Staging in an intercalation compound, with V₃, V₄, V₅, V₆, V₇ and μ

Each gallery of an infinite layered host is empty or full, n = 0 or 1, and full galleries must be at least 3 apart. The energy is the sum over i of w = V₃nᵢ₋₃nᵢ + V₄nᵢ₋₄nᵢ + V₅nᵢ₋₅nᵢ + V₆nᵢ₋₆nᵢ + V₇nᵢ₋₇nᵢ − μnᵢ. Bound the least energy per gallery, E₀, over all sequences, for (V₃, V₄, V₅, V₆, V₇, μ) = (1, 1, 2, 1, −1, 1), (3, 4, 3, 6, 7, 7) and (2, −1, −2, −2, −1, 3).

A sequence is a walk v → v′ on 19 states, the last seven symbols, and w(x) is the cost of appending x, with × if that is forbidden. For any function u, u(v′) − u(v) telescopes, so E₀ ≥ min [w + u(v′) − u(v)] over all steps. Any cycle's mean cost is an upper bound, and the best u reaches the minimum mean cycle.

For (1, 1, 2, 1, −1, 1), no step is cheaper than appending 1 to 1000000, so E₀ ≥ −1 − 1 = −2.

v | w(0) | w(1)
0000000 | 0 | −1
0000001 | 0 | ×
0000010 | 0 | ×
0000100 | 0 | 0
0001000 | 0 | 0
0001001 | 0 | ×
0010000 | 0 | 1
0010001 | 0 | ×
0010010 | 0 | ×
0100000 | 0 | 0
0100001 | 0 | ×
0100010 | 0 | ×
0100100 | 0 | 1
1000000 | 0 | −2
1000001 | 0 | ×
1000010 | 0 | ×
1000100 | 0 | −1
1001000 | 0 | −1
1001001 | 0 | ×

Write the state as abdegmq. A linear program finds the best polynomial u of each degree.
Karp's algorithm finds the cycle (0000001), which gives E₀ ≤ −2/7. Gaps are relative to the full range of the energy per gallery, from the minimum to the maximum mean cycle, 13/21.
Degree 1, 7 coefficients: u = (q − 2a − 2b − 2d − 2e − g)/2 gives E₀ ≥ −1/2, a gap of 35%.
Degree 2, 17 coefficients: u = (2g + 4m + 6q + 6ae + 5ag + 2am + 4bg + 3bm + 2dm + dq − 6a − 4b − 2d)/7 gives E₀ ≥ −2/7. Then no excess Δ = w + u(v′) − u(v) + 2/7 is negative:

v | u | Δ(0) | Δ(1)
0000000 | 0 | 2/7 | 1/7
0000001 | 6/7 | 0 | ×
0000010 | 4/7 | 0 | ×
0000100 | 2/7 | 0 | 6/7
0001000 | 0 | 0 | 1
0001001 | 6/7 | 0 | ×
0010000 | −2/7 | 0 | 13/7
0010001 | 5/7 | 0 | ×
0010010 | 4/7 | 0 | ×
0100000 | −4/7 | 0 | 6/7
0100001 | 2/7 | 0 | ×
0100010 | 3/7 | 0 | ×
0100100 | 2/7 | 0 | 13/7
1000000 | −6/7 | 8/7 | 0
1000001 | 0 | 6/7 | ×
1000010 | 0 | 4/7 | ×
1000100 | 1/7 | 1/7 | 0
1001000 | 0 | 0 | 0
1001001 | 6/7 | 0 | ×

Δ vanishes along 0000001 → 0000010 → 0000100 → 0001000 → 0010000 → 0100000 → 1000000 → 0000001, which repeats (0000001), which is stage 7, so E₀ = (V₇ − μ)/7 = −2/7. The only other such cycle, (0001001), shares no state with it, so there is no residual entropy. Now vary μ alone. As E₀ is concave, certificates at the crossings and limits (not shown) prove the whole table.

a ground state | E₀ | range
(0) | 0 | μ ≤ −1
(0000001) | (−1 − μ)/7 | −1 ≤ μ ≤ 1
(0001001) | −2μ/7 | 1 ≤ μ ≤ 14
(001) | (2 − μ)/3 | μ ≥ 14

For (3, 4, 3, 6, 7, 7), no step is cheaper than appending 1 to 0000000, so E₀ ≥ −7.

v | w(0) | w(1)
0000000 | 0 | −7
0000001 | 0 | ×
0000010 | 0 | ×
0000100 | 0 | −4
0001000 | 0 | −3
0001001 | 0 | ×
0010000 | 0 | −4
0010001 | 0 | ×
0010010 | 0 | ×
0100000 | 0 | −1
0100001 | 0 | ×
0100010 | 0 | ×
0100100 | 0 | 2
1000000 | 0 | 0
1000001 | 0 | ×
1000010 | 0 | ×
1000100 | 0 | 3
1001000 | 0 | 4
1001001 | 0 | ×

Karp's algorithm finds the cycle (00001001), which gives E₀ ≤ −1. Gaps are relative to the full range, 2.
Degree 1, 7 coefficients: u = (7g + 14m + 21q)/4 gives E₀ ≥ −7/4, a gap of 38%.
Degree 2, 17 coefficients: u = a + 2b + 3d + 4e + 4g + 5m + 6q − ae − am − 5aq − bg − 2bm − 2bq − 2dm − 3dq − 3eq gives E₀ ≥ −1. Then no excess Δ = w + u(v′) − u(v) + 1 is negative:

v | u | Δ(0) | Δ(1)
0000000 | 0 | 1 | 0
0000001 | 6 | 0 | ×
0000010 | 5 | 0 | ×
0000100 | 4 | 1 | 0
0001000 | 4 | 0 | 0
0001001 | 7 | 0 | ×
0010000 | 3 | 0 | 0
0010001 | 6 | 0 | ×
0010010 | 6 | 0 | ×
0100000 | 2 | 0 | 0
0100001 | 6 | 0 | ×
0100010 | 5 | 1 | ×
0100100 | 5 | 0 | 0
1000000 | 1 | 0 | 6
1000001 | 2 | 4 | ×
1000010 | 5 | 0 | ×
1000100 | 5 | 0 | 6
1001000 | 4 | 0 | 7
1001001 | 2 | 5 | ×

Δ vanishes along 0001001 → 0010010 → 0100100 → 1001000 → 0010000 → 0100001 → 1000010 → 0000100 → 0001001, which repeats (00001001), with spacings 5 and 3, so E₀ = (V₃ + V₅ − 2μ)/8 = −1. Other cycles, such as (00000001001), have no excess either. In all, 14 steps on 13 states lie on such cycles. The largest eigenvalue of their adjacency matrix is the root 1.0764 of x¹¹ − x³ − 1, whose logarithm, 0.074, is the residual entropy per gallery. Now vary μ alone.

a ground state | E₀ | range
(0) | 0 | μ ≤ 0
(00000001) | −μ/8 | 0 ≤ μ ≤ 24/5
(00000001001) | (3 − 2μ)/11 | 24/5 ≤ μ ≤ 7
(00001001) | (3 − μ)/4 | 7 ≤ μ ≤ 27
(001) | (9 − μ)/3 | μ ≥ 27

For (2, −1, −2, −2, −1, 3), no step is cheaper than appending 1 to 0010000, so E₀ ≥ −2 − 3 = −5.

v | w(0) | w(1)
0000000 | 0 | −3
0000001 | 0 | ×
0000010 | 0 | ×
0000100 | 0 | −1
0001000 | 0 | −4
0001001 | 0 | ×
0010000 | 0 | −5
0010001 | 0 | ×
0010010 | 0 | ×
0100000 | 0 | −5
0100001 | 0 | ×
0100010 | 0 | ×
0100100 | 0 | −3
1000000 | 0 | −4
1000001 | 0 | ×
1000010 | 0 | ×
1000100 | 0 | −2
1001000 | 0 | −5
1001001 | 0 | ×

Karp's algorithm finds the cycle (001), which gives E₀ ≤ −1. Gaps are relative to the full range, 1.
Degree 1, 7 coefficients: u = (5g + 10m + 15q)/4 gives E₀ ≥ −5/4, a gap of 25%.
Degree 2, 17 coefficients: u = g + 2m + 2q + ag + am + aq + bg + 2bm + 3bq + 2dq − a − 2b − d gives E₀ ≥ −1. Then no excess Δ = w + u(v′) − u(v) + 1 is negative:

v | u | Δ(0) | Δ(1)
0000000 | 0 | 1 | 0
0000001 | 2 | 1 | ×
0000010 | 2 | 0 | ×
0000100 | 1 | 0 | 1
0001000 | 0 | 0 | 0
0001001 | 2 | 0 | ×
0010000 | −1 | 0 | 0
0010001 | 3 | 0 | ×
0010010 | 1 | 0 | ×
0100000 | −2 | 2 | 0
0100001 | 3 | 0 | ×
0100010 | 2 | 0 | ×
0100100 | 0 | 0 | 0
1000000 | −1 | 2 | 0
1000001 | 2 | 1 | ×
1000010 | 2 | 0 | ×
1000100 | 1 | 0 | 0
1001000 | −1 | 1 | 0
1001001 | 2 | 0 | ×

Δ vanishes along 1001001 → 0010010 → 0100100 → 1001001, which repeats (001), which is stage 3, so E₀ = (V₃ + V₆ − μ)/3 = −1. Other cycles, such as (0001), (00001) and (0001001), have no excess either. In all, 16 steps on 13 states lie on such cycles. The largest eigenvalue of their adjacency matrix is the root 1.2561 of x¹¹ + x¹⁰ + x⁹ − x⁷ − 2x⁶ − 2x⁵ − 2x⁴ − x³ − x² − x − 1, whose logarithm, 0.228, is the residual entropy per gallery. Now vary μ alone.

a ground state | E₀ | range
(0) | 0 | μ ≤ −2
(00001) | (−2 − μ)/5 | −2 ≤ μ ≤ 3
(001) | −μ/3 | μ ≥ 3